Choosing moments to bound the energy of a C₁₂H₁₀ hydrocarbon with one square and one hexagon in the Pariser–Parr–Pople model

The molecule is C₁₂H₁₀, with the SMILES C=Cc1cc(C=C)c2c(c1)C=C2. Its 12 carbons, numbered in that order, have one π orbital each, and the 13 bonds are 1–2–…–7, 8–9–10, 11–12, 3–10, 5–8, 8–12 and 9–11. The Hamiltonian is H = −Σ tᵢⱼhᵢⱼ + U Σ nᵢ↑nᵢ↓ + Σ Vᵢⱼ(nᵢ − 1)(nⱼ − 1), where hᵢⱼ = Σσ (c†ᵢσ cⱼσ + h.c.) hops along a bond. The hopping tᵢⱼ is 2.6 eV on 1–2 and 6–7, 2.2 eV on 2–3 and 5–6, and 2.4 eV on the other bonds, with U = 8 eV. The geometry is idealized as flat, with bonds of 1.4 Å, regular rings, radial bonds from the rings and 120° angles in the chains; 1–2–3–4 and 8–5–6–7 are trans. The last sum has each pair of atoms once. At r Å apart, Vᵢⱼ is the screened form U/(2√(1 + 0.6117r²)) rounded to 0.01 eV, which at the shortest distances gives 2.70 eV at 1.40 Å, 2.17 eV at 1.98 Å and 1.87 eV at 2.42 Å.

E₀ is the lowest energy of this finite lattice model with 12 π electrons. Which of 11 families of constraints raise a lower bound on it most cheaply?

Bounds are rounded outwards (lower ones down, upper ones up). Unless stated otherwise, gaps and percentages come from the printed numbers.

The Hückel levels are ±5.834, ±4.228, ±3.783, ±2.195, ±1.915 and ±0.572 eV, so 12 free electrons close a shell below a gap of 1.144 eV, at a total of −37.05 eV. With the interaction, the best determinant found, which breaks spin symmetry with |n↑ − n↓| up to 0.66, gives E₀ ≤ −21.445 eV, and a Lanczos vector of spin 0 over 853,776 determinants gives E₀ ≤ −23.825 eV. Their difference, 2.380 eV, serves as the correlation energy.

A ground state makes the matrix ⟨A†B⟩ positive semidefinite for A, B in any list of operators, and has ⟨A†(Σnᵢ − 12)⟩ = 0, so the least ⟨H⟩ under these conditions is a lower bound. The first list has 1, cᵢσ, nᵢ, nᵢ↑nᵢ↓, cᵢ↑cᵢ↓, the spins Sᵢ and their adjoints. Averaging over spin rotations and particle–hole conjugation leaves 312 unknown moments, and the bound is −37.055 eV, which up to rounding is no better than dropping the interaction. No state has the optimal moments found. They make atom 6 empty, single and double with probabilities p₀ = 0.000, p₁ = 1.000 and p₂ = 0.000, for which Cauchy–Schwarz limits √(⟨h₅₆⟩² + ⟨h₆₇⟩²) to √(8p₁)(√p₀ + √p₂) = 0.00, yet they have √(0.755² + 1.843²) = 1.99.

At atom 3 the equations of motion are
  [c₃↑, H] = −2.2c₂↑ − 2.4c₄↑ − 2.4c₁₀↑ + 8n₃↓c₃↑ + φc₃↑,
  [n₃↓c₃↑, H] = 8n₃↓c₃↑ + φn₃↓c₃↑ − 2.2(n₃↓c₂↑ − S⁻₃c₂↓ + c†₂↓c₃↑c₃↓) − 2.4(n₃↓c₄↑ − S⁻₃c₄↓ + c†₄↓c₃↑c₃↓) − 2.4(n₃↓c₁₀↑ − S⁻₃c₁₀↓ + c†₁₀↓c₃↑c₃↓),
where φ = 2.7(n₂ − 1) + 2.7(n₄ − 1) + 2.7(n₁₀ − 1) + 1.87(n₁ − 1) + … is the potential of the other atoms.
They suggest some of these 11 candidates, each taken together with adjoints, spin-rotated images and i ↔ j:
- Hubbard operators: nᵢ↓cᵢ↑ on the 12 atoms
- bond hops: c†ᵢσ cⱼσ′ on the 13 bonds
- bond pairs: cᵢσ cⱼσ′ on the 13 bonds
- spin-dressed electrons: Sᶻᵢcⱼ↑ + S⁻ᵢcⱼ↓ on the 13 bonds
- pair-dressed holes: c†ⱼ↓cᵢ↑cᵢ↓ on the 13 bonds
- exchange operators: Sᵢ·Sⱼ on the 13 bonds
- spin-dressed Hubbard operators: Sᶻᵢ(nⱼ↓ − ½)cⱼ↑ + S⁻ᵢ(nⱼ↑ − ½)cⱼ↓ on the 13 bonds
- distant hops: c†ᵢσ cₖσ′ on the 16 pairs i, k two bonds apart
- distant pairs: cᵢσ cₖσ′ on the 16 pairs i, k two bonds apart
- two-site density matrices: ρ ⪰ 0 on the 13 bonds
- three-site density matrices: ρ ⪰ 0 on the 18 connected triples

Each round tries every candidate left. The table gives the share of the remaining gap that it closes, and in brackets the moments that it adds. Of those that close at least 2% and a third of the round's largest share, the best per added moment is kept. A row ends when its family is kept. We stop after six rounds. Figures for sets whose bounds aren't printed use unrounded values.

candidate | round 1 | round 2 | round 3 | round 4 | round 5 | round 6
Hubbard operators | 79% (96) | 68% (83)
bond hops | 75% (422) | 62% (422) | 33% (422) | 44% (404)
bond pairs | 47% (156) | 17% (156) | 0% (156) | 1% (138) | 8% (116) | 7% (68)
spin-dressed electrons | 0% (281) | 33% (268) | 37% (398)
pair-dressed holes | 47% (250) | 18% (250) | 5% (380) | 4% (656) | 11% (620) | 11% (620)
exchange operators | 0% (208) | 0% (208) | 0% (208) | 0% (208) | 0.1% (328) | 1% (328)
spin-dressed Hubbard operators | 0% (317) | 10% (304) | 19% (398) | 21% (620) | 16% (620) | 12% (620)
distant hops | 0% (754) | 4% (754) | 1% (722) | 2% (664) | 28% (594)
distant pairs | 0% (432) | 3% (432) | 0% (400) | 1% (400) | 0.3% (332) | 0% (230)
two-site density matrices | 37% (13)
three-site density matrices | 65% (657) | 45% (644) | 28% (612) | 28% (522) | 20% (450) | 10% (450)

round | added | moments | largest block | seconds for the kept set | E₀ ≥ | gap/correlation energy
1 | two-site density matrices | 325 | 13 | 0.4 | −32.204 | 352%
2 | Hubbard operators | 408 | 24 | 0.4 | −26.479 | 112%
3 | spin-dressed electrons | 806 | 50 | 0.7 | −25.498 | 70%
4 | bond hops | 1210 | 50 | 2.3 | −24.763 | 39%
5 | distant hops | 1804 | 50 | 6.0 | −24.499 | 28%
6 | bond pairs | 1872 | 50 | 6.5 | −24.453 | 26%

The spin-dressed electrons work together with the two-site density matrices: they raise the bound by under 0.001 eV in round 1, but by 2.794 eV in round 2. Once the Hubbard operators are in, the gain from bond hops falls from 5.180 eV to 0.879 eV. Leaving one family out of the final set multiplies its gap by 1.01 (two-site density matrices), 1.32 (Hubbard operators), 1.56 (spin-dressed electrons), 2.5 (bond hops), 1.38 (distant hops) and 1.07 (bond pairs).

Here are some uncertified moments of the optima found, beside the trial state's. Some spin correlations are left out.

moment | round 1 | round 2 | round 6 | trial state
⟨n₁↑n₁↓⟩ | 0.093 | 0.124 | 0.135 | 0.138
⟨n₂↑n₂↓⟩ | 0.093 | 0.150 | 0.154 | 0.155
⟨n₃↑n₃↓⟩ | 0.044 | 0.160 | 0.169 | 0.178
⟨n₄↑n₄↓⟩ | 0.043 | 0.136 | 0.150 | 0.164
⟨n₅↑n₅↓⟩ | 0.043 | 0.160 | 0.169 | 0.179
⟨h₁₂⟩ | 1.553 | 1.627 | 1.646 | 1.684
⟨h₂₃⟩ | 1.088 | 0.789 | 0.710 | 0.648
⟨h₃₄⟩ | 1.118 | 1.163 | 1.208 | 1.262
⟨h₃,₁₀⟩ | 1.127 | 1.071 | 1.037 | 1.015
⟨h₄₅⟩ | 1.120 | 1.104 | 1.083 | 1.045
⟨S₁·S₂⟩ | – | – | −0.470 | −0.483
⟨S₂·S₃⟩ | – | – | −0.102 | −0.074
⟨S₃·S₄⟩ | – | – | −0.282 | −0.273
⟨S₃·S₁₀⟩ | – | – | −0.208 | −0.177

The mean occupations per one-electron orbital, each rounded on its own, are:

level | round 1 | round 2 | round 6 | trial state
−5.834 | 1.996 | 1.981 | 1.954 | 1.955
−4.228 | 1.978 | 1.963 | 1.939 | 1.931
−3.783 | 1.969 | 1.951 | 1.929 | 1.923
−2.195 | 1.980 | 1.874 | 1.880 | 1.878
−1.915 | 1.942 | 1.849 | 1.863 | 1.868
−0.572 | 1.592 | 1.450 | 1.626 | 1.692
0.572 | 0.408 | 0.550 | 0.374 | 0.308
1.915 | 0.058 | 0.151 | 0.137 | 0.132
2.195 | 0.020 | 0.126 | 0.120 | 0.122
3.783 | 0.031 | 0.049 | 0.071 | 0.077
4.228 | 0.022 | 0.037 | 0.061 | 0.069
5.834 | 0.004 | 0.019 | 0.046 | 0.045

With the multipliers checked in interval arithmetic, the families kept give −24.453 ≤ E₀ ≤ −23.825 eV.